Stark shift of 1,2,4-triazine at 120 kV/cm

Treat 1,2,4-triazine (SMILES c1cnncn1) as a rigid rotor with principal axes a, b and c, ignoring nuclear spin. Its calculated dipole (B3LYP/def2-SVPD) is 1.85 D along the a axis and 1.89 D along the b axis. With no angular momentum about the field, a state is a function of the field's direction n = (x, y, z) in the frame (a, b, c). In GHz, with its rounded rotational constants, a coupling of 0.5034 per D·kV/cm and L = −i n×∇ on the unit sphere,

H = 6.57 L_x² + 6.17 L_y² + 3.18 L_z² − 112x − 114y.

Bound its lowest eigenvalue E, and how well 120 kV/cm orients the dipole. All claims are about this model, not about experiment.

Bounds, including derived ones and any figure marked "at least", are rounded outwards (lower ones down, upper ones up), and the field term's minimum is rounded down. Gaps and percentages come from the printed bounds.

The field term alone gives E ≥ −159.813. To use the kinetic energy, take Barta's bound E ≥ min Hψ/ψ with ψ = exp(k·n). The linear part of this local energy is (9.35k_x − 112)x + (9.75k_y − 114)y, when k_z = 0, and the rest is −6.57(n×k)_x² − 6.17(n×k)_y² − 3.18(n×k)_z². Cancelling the linear part, with k ≈ (12, 11.7, 0), proves E ≥ −1784, worse than before. The better choice k = (2.4, 2.4, 0) has

Hψ/ψ ≈ −89.56x − 90.6y − 18.317x² + 36.634xy − 18.317y² − 73.382z².

Add 73.39(x² + y² + z² − 1), which is zero, and complete the squares:

55.07(x + 0.3326y − 0.8131)² + 48.98(y − 0.6208)² + 0.0076z² − 128.676.

Done in exact fractions, this gives E ≥ −128.68.

From above, k = (2.9, 2.9, 0) has |⟨n⟩| = coth 2|k| − 1/(2|k|) = 0.8780852, with |k| = 4.101219, and energy (0.8780852/4.101219)(4.675·2.9² + 4.875·2.9² − 112·2.9 − 114·2.9). Hence E ≤ −123.12.

For a convergent ladder, keep the spherical harmonics up to J, and within the rest replace the field term by its minimum, about −159.813. That lowers H and leaves only shell J + 1 coupled; higher shells lie above 3.18(J + 2)(J + 3) − 159.813. At J = 0 the coupled levels solve E = −112²/[3(−150.5 − E)] − 114²/[3(−150.1 − E)], the rest of shell 1 lies at −147.1, and the bound is the least of all these.

J | lower | Ritz (upper) | gap/|E| | time
0 | −195 | 0 | 158% | 4 ms
1 | −180 | −87 | 75% | 5 ms
2 | −159 | −113 | 37% | 5 ms
3 | −136 | −121 | 12% | 5 ms
4 | −124.6 | −123.1 | 1.2% | 7 ms
5 | −123.547 | −123.446 | 0.082% | 8 ms
6 | −123.4900 | −123.4839 | 0.0049% | 9 ms
7 | −123.48713 | −123.48685 | 0.00023% | 10 ms
8 | −123.48702 | −123.48700 | 1.6×10⁻⁵% | 20 ms

So the exponentials miss E by 4.2% from below and 0.30% from above, and the ladder passes them at J = 4 and J = 5. Second-order perturbation theory, −(112²/9.35 + 114²/9.75)/3 = −892, is too low by at least 760. Harmonic libration about the field, with quanta 31.88 and 45.13, gives half their sum less 159.813, or −121.3, too high by at least 2.1. Taken alone, the dipole along a gives [−82.235, −82.234] and the dipole along b gives [−83.413, −83.412]; their sum is too low by at least 42.

E is concave in the field, and its slope against the relative field is −√(112² + 114²)⟨cos⟩, for the angle between dipole and field. At 118.8 and 121.2 kV/cm it is at least −122.08237 and −124.89264, against at most −123.487 midway. So (−122.08237 + 123.487)/0.01 ≤ √(112² + 114²)⟨cos⟩ ≤ (−123.487 + 124.89264)/0.01, and for 1,2,4-triazine ⟨cos⟩ lies in [0.87892, 0.87956]. The last Ritz state has ⟨n⟩ = (0.619, 0.624, 0), uncertified, for a dipole along (0.701, 0.713, 0). The next eigenvalue of this H, 9.35 above E without a field, lies in [−89.17710, −89.17684] by the last row's matrices, which is 34.3099 to 34.3102 above it.

Gaps and ratios use the printed bounds unless stated. Intermediate decimals and uncertified values are each rounded from full precision. The comparisons with E use the table's best bounds, which are tighter than the worked exponentials'.